Band bottom of a rectangular array of antidots with plane group p2mg

A particle in the infinite continuum has H = −∇²/(4π²) + V. The cell is spanned by perpendicular vectors of lengths 1 and 0.8. With centres in fractional coordinates, V = 1 in squares of side 0.36 (parallel to the axes) centred at (1/4, 0.1) and (3/4, 0.9); and V = 0 elsewhere. Bound its least energy E₀.

Bounds are rounded outwards (lower ones down, upper ones up), and each term in a sum's upper bound is rounded up. Percentage widths come from the printed numbers.

The squares fill f = 2×0.36²/0.8 ≈ 0.3240 of the cell. So ⟨V⟩ ≈ 0.32400, its variance is σ² ≈ 0.21902, and 0 ≤ E₀ ≤ 0.3240. Wave vectors are listed in the reciprocal basis, so exp(2πi G·r) is periodic for integers G = (h, j), and |G|² = h² + 1.5625j². The ground state is periodic, and every wave but the constant has kinetic energy t = |G|² ≥ 1. Temple's bound is ⟨V⟩ − σ²/(1 − ⟨V⟩) ≥ 0.000, no better than min V. Capping all those t at 1 lowers H to 1 + V minus the projector on the constant. So E is a lower bound if 1 + V − E is positive, with harmonic mean at least 1. At E = 0.1778 that mean is 1/(0.324/1.8222 + 0.676/0.8222) ≈ 1.00001.

The Fourier coefficients are V(G) = V f F S, where F is the product of sin x/x at x = π × side × each Cartesian component of G, and S is the mean of exp(−2πi G·r) over the centres. Let w sum |V(G)|² over a set of equivalent G, so that by Parseval the w total σ². Among the first shells, it vanishes for (1, 0) and (3, 0). Off the constant, H ≥ t, so by the Schur complement any E below 1 with Σ w/(t − E) ≤ ⟨V⟩ − E is a lower bound. Try E = 0.2376, with F and w calculated from unrounded values:

G | count | t | F | S | w | w/(t − 0.2376) ≤
(0, 1) | 2 | 1.5625 | 0.699 | 0.809 | 0.06707 | 0.05063
(1, 1) | 4 | 2.5625 | 0.559 | −0.588 | 0.04532 | 0.01950
(2, 0) | 2 | 4 | 0.341 | −1 | 0.02436 | 0.00648
(2, 1) | 4 | 5.5625 | 0.238 | −0.809 | 0.01557 | 0.00293
(0, 2) | 2 | 6.25 | 0.109 | 0.309 | 0.000239 | 0.00004
(1, 2) | 4 | 7.25 | 0.087 | −0.951 | 0.00290 | 0.00042

The remaining 0.06356, or 29% of σ², has t ≥ 10.25 and adds at most 0.00635. The total, 0.08635, is under ⟨V⟩ − E ≥ 0.08639, so E₀ ≥ 0.2376, which beats 0.1778.

Now keep all waves below t = Λ, and write [g] for a function's matrix in them. Schur's bound subtracts ([V²] − [V]²)/(Λ − E) from [V]. Capping the kinetic energy at Λ replaces [V] by [1/(Λ + V − E)]⁻¹ − Λ + E, since a positive g is at least [1/g]⁻¹. Either way, E is a lower bound if t plus that matrix has no eigenvalue below E.

waves | Λ | Ritz (upper) | Schur | capped | width/(⟨V⟩ − E₀) | time
1 | 1 | 0.33 | 0.08 | 0.17 | 249% | 3 ms
9 | 4 | 0.268 | 0.246 | 0.248 | 31% | 3 ms
23 | 10.25 | 0.2617 | 0.2562 | 0.2566 | 7.9% | 3 ms
71 | 29 | 0.26003 | 0.25910 | 0.25912 | 1.4% | 7 ms
199 | 80.6 | 0.25983 | 0.25961 | 0.25961 | 0.34% | 39 ms
603 | 239 | 0.259768 | 0.259727 | 0.259727 | 0.064% | 0.6 s

So 0.259727 ≤ E₀ ≤ 0.259768. From 71 waves on, the width falls about as Λ^−1.5. The Ritz state has kinetic energy 0.056, and 20% of its weight in the squares, which fill 32%.

Second-order perturbation theory has Σw/t ≈ 0.04292 + 0.01769 + 0.00609 + 0.00280 + 0.00004 + 0.00040, plus at most 0.00621. Its energy, in [0.2478, 0.2541], is provably too low.

At other strengths:

V scaled by | ⟨V⟩ | capped, one wave | E₀ from 199 waves
−1 | −0.3240 | −0.5693 | [−0.40127, −0.40096]
0.25 | 0.0810 | 0.0685 | [0.07659, 0.07661]
1 | 0.3240 | 0.1778 | [0.25961, 0.25983]
4 | 1.2960 | 0.2742 | [0.6091, 0.6111]